Anisotropic chiral Rabi model with a Kerr term: bounds on ⟨a†a⟩

A doublet (σz = ±1, σ₊ = σ₋† = |↑⟩⟨↓|) couples to untruncated oscillators a and b. In units of a's quantum,
H = a†a + 1.25b†b + 0.1σz + 0.5a†²a² + 1.5(aσ₊ + a†σ₋) + 0.6(b†σ₊ + bσ₋).
Enclose ⟨a†a⟩ in the lowest of the states that H connects to |0,0,↑⟩ (no quanta in a, none in b).

Bounds are rounded outwards (lower ones down, upper ones up), and pivots are rounded down. Widths come from the printed numbers.

bσ₋ annihilates |0,0,↑⟩, and a†σ₋ and b†σ₊ alternately generate |0,0,↑⟩, |1,0,↓⟩, |1,1,↑⟩, |2,1,↓⟩, |2,2,↑⟩, …. In this chain d(n) = ⟨n|H|n⟩ and β(n) = ⟨n−1|H|n⟩², counting sites from 0.
|j,j,↑⟩: d(2j) = j + 1.25j + 0.1 + 0.5j(j−1) = 0.5j² + 1.75j + 0.1, β(2j) = 0.36j.
|j+1,j,↓⟩: d(2j+1) = (j+1) + 1.25j − 0.1 + 0.5j(j+1) = 0.5j² + 2.75j + 0.9, β(2j+1) = 2.25(j+1).
Thus d = 0.1, 0.9, 2.35, 4.15, 5.6, 8.4, 9.85, 13.65, … and β = 0, 2.25, 0.36, 4.5, 0.72, 6.75, 1.08, 9, ….

The lowest state is a trial state for H + εa†a, whose lowest level therefore obeys E(ε) ≤ E(0) + ε⟨a†a⟩. So E(0) is needed from above, and E(±ε) from below. The state ψ = (100, −80, 19, −8, 1) has Σψ² = 16826 and Σdψ² = 1000 + 5760 + 848.35 + 265.6 + 5.6 = 7879.55, and the links subtract 2(8000√2.25 + 1520√0.36 + 152√4.5 + 8√0.72) ≥ 26482.4, so ⟨H⟩ ≤ (7879.55 − 26482.4)/16826 ≤ −1.1056. Its own value of a†a, (6400 + 361 + 128 + 2)/16826 ≈ 0.410, is no bound.

For ε = 0.05, d(2j) = 0.5j² + 1.8j + 0.1 and d(2j+1) = 0.5j² + 2.8j + 0.95. For any weight q > 0, a link can lower the energy by at most qψ(n)² + (β/q)ψ(n−1)², by a completed square. So H ≥ diag R, with R(n) = d(n) − q(n) − β(n+1)/q(n+1) and q(0) = 0. The weights q(2j) = 2.5j and q(2j+1) = 2.5(j+1) give
R(2j) = 0.5j² + 1.8j + 0.1 − 2.5j − 0.9 = 0.5j² − 0.7j − 0.8,
R(2j+1) = 0.5j² + 2.8j + 0.95 − 2.5(j+1) − 0.144 = 0.5j² + 0.3j − 1.694.
Beyond site 4, R(n) ≥ R(5) = 0.906 ≥ x = −1.0855, so there the pivots of H − x, eliminated inwards by p(n) = d(n) − x − β(n+1)/p(n+1), are at least q(n). From q(5) = 7.5, rounding down:
p(4): 6.7855 − 6.75/7.5 → 5.8855
p(3): 5.3355 − 0.72/5.8855 → 5.2131
p(2): 3.4855 − 4.5/5.2131 → 2.6222
p(1): 2.0355 − 0.36/2.6222 → 1.8982
p(0): 1.1855 − 2.25/1.8982 → 0.0001
All are positive, so E(0.05) ≥ −1.0855.

For ε = −0.05, d(2j) = 0.5j² + 1.7j + 0.1 and d(2j+1) = 0.5j² + 2.7j + 0.85. The same q gives R(2j) = 0.5j² − 0.8j − 0.8 and R(2j+1) = 0.5j² + 0.2j − 1.794. Beyond site 4, R(n) ≥ R(5) = 0.606 ≥ x = −1.1266, and from q(5) = 7.5:
p(4): 6.6266 − 6.75/7.5 → 5.7266
p(3): 5.1766 − 0.72/5.7266 → 5.0508
p(2): 3.4266 − 4.5/5.0508 → 2.5356
p(1): 1.9766 − 0.36/2.5356 → 1.8346
p(0): 1.2266 − 2.25/1.8346 → 0.0001
So E(−0.05) ≥ −1.1266.

Hence ⟨a†a⟩ ≥ (−1.0855 + 1.1056)/0.05 = 0.402 and ⟨a†a⟩ ≤ (−1.1056 + 1.1266)/0.05 = 0.42. With more digits in the energies, and ⟨a†a⟩ ≈ 0.411 as the scale:
last site kept | ε | lower | upper | width/⟨a†a⟩
2 | ±0.1 | 0.25 | 1.02 | 1.9
2 | ±0.01 | −1.01 | 1.82 | 6.9
2 | ±0.001 | −13.8 | 14.6 | 69
4 | ±0.1 | 0.401 | 0.421 | 0.049
4 | ±0.01 | 0.404 | 0.418 | 0.034
4 | ±0.001 | 0.35 | 0.47 | 0.29
7 | ±0.1 | 0.401 | 0.421 | 0.049
7 | ±0.01 | 0.4099 | 0.4119 | 0.0049
7 | ±0.001 | 0.41080 | 0.41100 | 4.9e-4

The curvature −E″(0) ≈ 0.18 adds about 0.18|ε| to the width at small ε, while errors in the energies are divided by |ε|. From the row with last site 7 and ε = ±0.001, 0.41080 ≤ ⟨a†a⟩ ≤ 0.41100.